Is there a gap in a qubit chain with the moves 0010 ↔ 1110, 0011 ↔ 0111 and 0101 ↔ 1100?

Each site of an infinite chain has the states |0⟩, |1⟩, and H = Σhᵢ, where hᵢ acts on 4 consecutive sites as P₁ + P₂ + P₃ + P₄, with orthogonal projectors on
P₁: 2|0010⟩ − |1110⟩
P₂: 2|0011⟩ − 3|0111⟩
P₃: |0101⟩ − 3|1100⟩
P₄: the span of |1001⟩, |1111⟩
Bound Δ, the infimum of the positive spectrum over all finite defects and domain walls between zero-energy states.

All bounds are rounded outwards (lower ones down, upper ones up). The percentage width comes from the printed bounds, as does the percentage after “at least”, which is rounded down.

Up to period 3, the repeating patterns on which no term acts are 0 and 011.

Upper bounds. H maps a finite defect in such patterns only to other shapes and positions of it, and any positive level among these is at least Δ (z is the Bloch phase per step, tried at ±1). A search of hundreds of defects for low levels gave this example:
- …000 1 000… reaches more than 1000 shapes. Keeping 3, 10, 40, 200, 1000 of them, always adding the narrowest neighbour (widths up to 3, 5, 7, 9, 11), and minimizing ⟨H²⟩/⟨H⟩, which ignores zero modes, gives Δ ≤ 0.705, 0.494, 0.0539, 0.0517, 0.0517, the last at z = 1.

On 5 sites, h₁+h₂ splits the strings on which it acts into connected classes. Those with the lowest nonzero levels are:
00010 00110 01110: [[52,0,−26], [0,20,−30], [−26,−30,58]]/65, characteristic polynomial x(65x² − 130x + 56), eigenvalues 0, (65 − 3√65)/65, (65 + 3√65)/65
00011 00111 01111: [[4,−6,0], [−6,13,−6], [0,−6,22]]/13, characteristic polynomial (x − 1)(169x² − 338x + 16), eigenvalues (13 − 3√17)/13, 1, (13 + 3√17)/13
00100 10101 11100: [[8,0,−4], [0,1,−3], [−4,−3,11]]/10, characteristic polynomial x(50x² − 100x + 41), eigenvalues 0, (10 − 3√2)/10, (10 + 3√2)/10
01011 11001: [[1,−3], [−3,19]]/10, characteristic polynomial 10x² − 20x + 1, eigenvalues (10 − 3√10)/10, (10 + 3√10)/10
10011 10111: [[17,−6], [−6,9]]/13, characteristic polynomial 13x² − 26x + 9, eigenvalues (13 − 2√13)/13, (13 + 2√13)/13

On 7 sites, h₁+h₂+h₃+h₄ has these lowest classes:
the 12 strings connected to 0000010: eigenvalues 0.0125, 0.0508, 0.0669, 0.645, …
0000011 0000111 0001111 0011111 0111111: [[4,−6,0,0,0], [−6,13,−6,0,0], [0,−6,26,−6,0], [0,0,−6,39,−6], [0,0,0,−6,48]]/13, eigenvalues 0.0523, 1.04, 2, 2.96, …
the 17 strings connected to 0000100: eigenvalues 0.0476, 0.0592, 0.0679, 0.543, …
the 13 strings connected to 0001000: eigenvalues 0.000589, 0.0677, 0.350, 0.544, …
the 13 strings connected to 0001001: eigenvalues 0.00380, 0.0784, 0.181, 0.652, …
the 9 strings connected to 0010001: eigenvalues 0.0329, 0.349, 0.567, 0.670, …
0101101 1100101 1101100 1111101: [[1,−3,0,0], [−3,28,−3,−4], [0,−3,9,0], [0,−4,0,22]]/10, characteristic polynomial 500x⁴ − 3000x³ + 5455x² − 2982x + 171, eigenvalues 0.0647, 0.854, 2.02, 3.06
1000011 1000111 1001111 1011111: [[4,−6,0,0], [−6,13,−6,0], [0,−6,39,−6], [0,0,−6,35]]/13, characteristic polynomial 169x⁴ − 1183x³ + 2567x² − 1721x + 96, eigenvalues 0.0612, 1.13, 2.41, 3.39
1001000 1101010 1111000: [[18,0,−4], [0,1,−3], [−4,−3,21]]/10, characteristic polynomial 25x³ − 100x² + 98x − 5, eigenvalues 0.0540, 1.54, 2.40

Lower bounds. Let εₘ be the least nonzero level of m consecutive terms with open ends. Terms more than 3 apart commute, so their products are ≥ 0, and ‖h‖ ≤ 1. Squaring the block and adding its translates, as Knabe did, then gives Δ ≥ (mεₘ − 3²)/(m − 3), which no length below makes positive. More flexibly, a semidefinite program makes Σᵢⱼhᵢhⱼ/(m − |i − j|) − γΣhᵢ/m + Y⊗1 − 1⊗Y ≥ 0 on the block, where Y acts on the excited states of m − 1 terms, within each class of strings that they connect. Over all translates Y cancels and only distant products are missing, so H² ≥ γH and Δ ≥ γ.
m | largest matrix | εₘ ≥ | in the class of | unknowns in Y | γ | seconds
4 | 17 | 0.000588 | 0001000 | 114 | fails (≈ −0.49) | 0.08
5 | 68 | 0.000605 | 00000100 | 580 | fails (≈ −0.15) | 0.3
6 | 157 | 0.000606 | 000000010 | 4222 | 0.0372 | 15
7 | 325 | 0.000606 | 0000000100 | – | not run | 0.2

What mattered at m = 6. Each version of that inequality is limited by a worst block state (uncertified), whose products at distance 0, 1, … add up to about the best γ, in units of its energy. With Y = 0 it has 46, ≈0, 3, 49, 2, ≈0% of its energy on successive terms, whereas Y forces equal shares.
version | % of its energy in the leading parts of h | products by distance | γ
Y = 0 | P₁: 49, P₃: 49, P₂: 2, the rest: <1 | 1.000, −0.162, −0.036, −1.597, 0.001, 0.0001 | none
no products beyond distance 3 | P₃: 70, P₄: 17, P₁: 7, P₂: 6 | 1.000, −0.260, −0.773, −0.166 | none
full | P₃: 54, P₂: 27, P₄: 11, P₁: 8 | 1.0000, −0.0534, −0.5847, −0.4576, 0.0248, 0.1081 | 0.0372

So 0.0372 ≤ Δ ≤ 0.0517, a width of 28% of the upper bound. The level ε₇ ≤ 0.000607, with 45, 1, 31, 22, 1, <1, ≈0% of its energy on successive terms, lies at least 98% below Δ: the ends put it inside the bulk gap.